Frustrating spins 5/2 on a 6-site fragment of the face-centred cubic lattice

All 6 sites have spin s = 5/2. H = Σ J Sᵢ·Sⱼ over 7 bonds:
J = 3 on 1–6, 3–4
J = 1 on 2–3, 3–5, 4–6, 5–6
J = x on 1–5
As x rises from 0, bound the first point x* at which the ground state's total spin changes.

Bounds are rounded outwards (lower ones down, upper ones up), and the intercepts and slopes of the states' lines are rounded up. Percentages come from the printed bounds.

Write H = A + xB. For x ≤ 0, Lieb–Mattis applies to the sublattices {1,2,4,5} and {3,6}, of spins 4×5/2 = 10 and 2×5/2 = 5, so S = 5. Let E be the lowest energy with S = 5, and F that of the other 15 sectors. Certified diagonalization (0.5 s) gives, at x = 0:
S | multiplets | energy ≥ | slope ⟨B⟩ ≤
1 | 315 | −62.976 | 5.899
2 | 475 | −65.147 | 5.892
3 | 575 | −67.462 | 5.882
4 | 609 | −69.844 | 5.882
5 | 581 | −72.251 | 5.906
6 | 505 | −65.248 | 5.875
7 | 405 | −56.942 | 5.881
8 | 300 | −47.300 | 5.891
The 8 sectors left out have energy ≥ −61.170.

Split B into solvable pieces:
  S₁·S₅ ≥ −(5/2)×(5/2 + 1) = −8.75
So B ≥ −8.75. By Weyl, F ≥ −69.844 − 8.75x while E's state at x = 0 gives E ≤ −72.25 + 5.906x, so x* ≥ 2.406/14.656 ≥ 0.164.

E and F are concave, so they lie above their chords and below their states' lines ⟨A⟩ + x⟨B⟩. The spin holds while one of E's lines is under F's chords, and has changed once one of F's lines is under E's chords. A coarse scan first finds the spin changed at x = 1.5, so start there.
x = 1.5: E ≥ −64.271 with line −69.202 + 3.289x, and F ≥ −66.841 (S = 4) with line −64.804 − 1.357x.
  −72.25 + 5.906x minus F's chord is −2.406 at 0 and 3.45 at 1.5, so x* ≥ 1.5×2.406/5.856 ≥ 0.61.
  −64.804 − 1.357x minus E's chord is 7.447 at 0 and −2.5685 at 1.5, so x* ≤ 1.5×7.447/10.0155 ≤ 1.12.
x = 1: E ≥ −66.569 with line −71.852 + 5.284x, and F ≥ −66.528 (S = 4) with line −66.457 − 0.069x.
  [0, 1] is safe: at worst, at 1, −66.568 < −66.528.
  −71.852 + 5.284x minus F's chord is −0.04 at 1 and 2.915 at 1.5, so x* ≥ 1 + 0.5×0.04/2.955 ≥ 1.0067.
  −66.457 − 0.069x minus E's chord is 0.043 at 1 and −2.2895 at 1.5, so x* ≤ 1 + 0.5×0.043/2.3325 ≤ 1.0093.

So 1.0067 ≤ x* ≤ 1.0093. The width is 0.26% of the lower end, and Weyl's bound reached 16% of that end. Classical spins start to cant near 0.968. Further diagonalization finds a ground state with S = 4 at x = 1.02 and 1.5; S = 3 at x = 2 and 3; S = 2 at x = 5 and 10.